Casimir bounds for a Heisenberg magnet on a graph of six sites and ten bonds

Site i has spin sᵢ and spin vector Sᵢ (ħ = 1). Enclose the lowest eigenvalue E₀ of
  (a) H = 2S₁·S₂ + 2S₁·S₃ + 2S₁·S₄ + 2S₂·S₄ + 3S₂·S₅ + 2S₂·S₆ + 2S₃·S₄ + 3S₃·S₅ + 2S₃·S₆ + 2S₄·S₆, with all spins 1/2
  (b) H = 4S₁·S₂ + 4S₁·S₃ + 4S₁·S₄ + S₂·S₄ + 4S₂·S₅ + 4S₂·S₆ + S₃·S₄ + 4S₃·S₅ + 4S₃·S₆ + 4S₄·S₆, with all spins 1/2

Bounds are rounded outwards (lower ones down, upper ones up). Percentages come from the rounded numbers as printed.

(a) Giving each term its own lowest eigenvalue, E₀ ≥ −33/2. Larger blocks can do better, and the addition of angular momenta solves some of them.

If the spins of two groups of sites add up to p ≥ q, the scalar product of their spin vectors is at least −q(p + 1). Allowing stars (a site with some of its neighbours), write H as the sum of the left sides in
  2S₂·(S₁ + S₄ + S₅ + S₆) ≥ −2·(1/2)·3 = −3
  2S₃·(S₁ + S₄ + S₅ + S₆) ≥ −3
  2S₄·(S₁ + S₆) ≥ −2·(1/2)·2 = −2
  S₅·(S₂ + S₃) ≥ −(1/2)·2 = −1
The shared terms add up: 2 + 1 = 3 for S₂·S₅, S₃·S₅. So E₀ ≥ −9.

Over all pairs of a group with total spin S, Σ Sᵢ·Sⱼ = [S(S+1) − Σ sᵢ(sᵢ+1)]/2. Allowing fully connected groups, write H as the sum of the left sides in
  S₂·(S₁ + S₅ + S₆) ≥ −(1/2)·(5/2) = −5/4
  S₃·(S₁ + S₅ + S₆) ≥ −5/4
  2S₅·(S₂ + S₃) ≥ −2
  S₁·S₂ + S₁·S₄ + S₂·S₄ ≥ (3/4 − 3·(3/4))/2 = −3/4
  S₁·S₃ + S₁·S₄ + S₃·S₄ ≥ −3/4
  S₂·S₄ + S₂·S₆ + S₄·S₆ ≥ −3/4
  S₃·S₄ + S₃·S₆ + S₄·S₆ ≥ −3/4
Here 1 + 1 = 2 for S₁·S₂, S₂·S₆, S₁·S₃, S₃·S₆, S₁·S₄, S₂·S₄, S₃·S₄, S₄·S₆; 1 + 2 = 3 for S₂·S₅, S₃·S₅. So E₀ ≥ −15/2 = −7.5. Allowing bipartite blocks (two groups with every bond between them) gains nothing.

For an upper bound, take a + b + c + d, where a = (1,2)(3,5)(4,6), b = (1,3)(2,5)(4,6), c = (1,4)(2,5)(3,6), d = (1,4)(2,6)(3,5) are products of singlets (↑↓ − ↓↑)/√2. Between two of them, Sᵢ·Sⱼ is −3/4 or 3/4 times the overlap if their bonds link i to j in an odd or even number of steps, and otherwise 0. So
  ⟨a|H|a⟩ = (3/4)(−2 − 3 − 2) = −21/4
  ⟨a|b⟩ = 1/2, ⟨a|H|b⟩ = (3/8)(−2 − 2 − 3 − 3 − 2) = −9/2
  ⟨a|c⟩ = 1/4, ⟨a|H|c⟩ = (3/16)(−2 − 2 − 2 + 2 − 3 − 2 + 2 − 3 − 2 − 2) = −21/8
  ⟨a|d⟩ = 1/2, ⟨a|H|d⟩ = (3/8)(−2 − 2 + 2 − 2 − 3 − 2) = −27/8
  ⟨b|H|b⟩ = (3/4)(−2 − 3 − 2) = −21/4
  ⟨b|c⟩ = 1/2, ⟨b|H|c⟩ = (3/8)(−2 − 2 − 3 + 2 − 2 − 2) = −27/8
  ⟨b|d⟩ = 1/4, ⟨b|H|d⟩ = (3/16)(−2 − 2 − 2 + 2 − 3 − 2 + 2 − 3 − 2 − 2) = −21/8
  ⟨c|H|c⟩ = (3/4)(−2 − 3 − 2) = −21/4
  ⟨c|d⟩ = 1/2, ⟨c|H|d⟩ = (3/8)(−2 − 3 − 2 − 3 − 2) = −9/2
  ⟨d|H|d⟩ = (3/4)(−2 − 2 − 3) = −21/4
and ⟨H⟩ = [−21/4 + 2·(−9/2) + 2·(−21/8) + 2·(−27/8) − 21/4 + 2·(−27/8) + 2·(−21/8) − 21/4 + 2·(−9/2) − 21/4]/[1 + 2·(1/2) + 2·(1/4) + 2·(1/2) + 1 + 2·(1/2) + 2·(1/4) + 1 + 2·(1/2) + 1] = −7.

Hence −7.5 ≤ E₀ ≤ −7, a gap of 7.1% of the trial energy's depth below the spectrum's mean (at 0). Numerically (uncertified) E₀ ≈ −7.0000, so the lower bound has all of the slack.

(b) Term by term, E₀ ≥ −51/2.

Allowing stars, write H as the sum of the left sides in
  3S₁·(S₂ + S₃ + S₄) ≥ −3·(1/2)·(5/2) = −15/4
  S₂·(S₁ + S₄ + S₅ + S₆) ≥ −(1/2)·3 = −3/2
  S₃·(S₁ + S₄ + S₅ + S₆) ≥ −3/2
  S₄·(S₁ + S₆) ≥ −1
  3S₅·(S₂ + S₃) ≥ −3·(1/2)·2 = −3
  3S₆·(S₂ + S₃ + S₄) ≥ −15/4
Here 3 + 1 = 4 for S₁·S₂, S₁·S₃, S₁·S₄; 1 + 3 = 4 for S₂·S₅, S₂·S₆, S₃·S₅, S₃·S₆, S₄·S₆. So E₀ ≥ −29/2 = −14.5.

Allowing fully connected groups, write H as the sum of the left sides in
  (7/2)S₂·(S₁ + S₅ + S₆) ≥ −(7/2)·(1/2)·(5/2) = −35/8
  (7/2)S₃·(S₁ + S₅ + S₆) ≥ −35/8
  3S₄·(S₁ + S₆) ≥ −3
  (1/2)S₅·(S₂ + S₃) ≥ −(1/2)·(1/2)·2 = −1/2
  (1/2)[S₁·S₂ + S₁·S₄ + S₂·S₄] ≥ (1/2)(3/4 − 3·(3/4))/2 = −3/8
  (1/2)[S₁·S₃ + S₁·S₄ + S₃·S₄] ≥ −3/8
  (1/2)[S₂·S₄ + S₂·S₆ + S₄·S₆] ≥ −3/8
  (1/2)[S₃·S₄ + S₃·S₆ + S₄·S₆] ≥ −3/8
Here 7/2 + 1/2 = 4 for S₁·S₂, S₂·S₅, S₂·S₆, S₁·S₃, S₃·S₅, S₃·S₆; 3 + 1/2 + 1/2 = 4 for S₁·S₄, S₄·S₆; 1/2 + 1/2 = 1 for S₂·S₄, S₃·S₄. So E₀ ≥ −55/4 = −13.75. Allowing bipartite blocks gains nothing.

For an upper bound, take 3a + 3b + 2c + d, where a = (1,2)(3,5)(4,6), b = (1,4)(2,5)(3,6), c = (1,6)(2,3)(4,5), d = (1,2)(3,6)(4,5). So
  ⟨a|H|a⟩ = (3/4)(−4 − 4 − 4) = −9
  ⟨a|b⟩ = 1/4, ⟨a|H|b⟩ = (3/16)(−4 − 4 − 4 + 1 − 4 − 4 + 1 − 4 − 4 − 4) = −45/8
  ⟨a|c⟩ = −1/4, ⟨a|H|c⟩ = (−3/16)(−4 + 4 + 4 − 1 + 4 + 4 + 1 − 4 − 4 − 4) = 0
  ⟨a|d⟩ = 1/2, ⟨a|H|d⟩ = (3/8)(−4 + 1 − 4 − 4 − 4) = −45/8
  ⟨b|H|b⟩ = (3/4)(−4 − 4 − 4) = −9
  ⟨b|c⟩ = −1/4, ⟨b|H|c⟩ = (−3/16)(−4 + 4 − 4 + 1 − 4 + 4 − 1 + 4 − 4 + 4) = 0
  ⟨b|d⟩ = 1/2, ⟨b|H|d⟩ = (3/8)(−4 − 4 + 1 − 4 − 4) = −45/8
  ⟨c|H|c⟩ = (3/4)(0) = 0
  ⟨c|d⟩ = −1/2, ⟨c|H|d⟩ = (−3/8)(−4 + 4 + 4 − 4) = 0
  ⟨d|H|d⟩ = (3/4)(−4 − 4) = −6
and ⟨H⟩ = [9·(−9) + 18·(−45/8) + 6·(−45/8) + 9·(−9) + 6·(−45/8) − 6]/[9 + 18·(1/4) + 12·(−1/4) + 6·(1/2) + 9 + 12·(−1/4) + 6·(1/2) + 4 + 4·(−1/2) + 1] = −449/34 ≤ −13.2058.

Hence −13.75 ≤ E₀ ≤ −13.2058, a gap of 4.1% of the trial energy's depth below the spectrum's mean (at 0). Numerically E₀ ≈ −13.2061, so the lower bound has over 99% of the slack.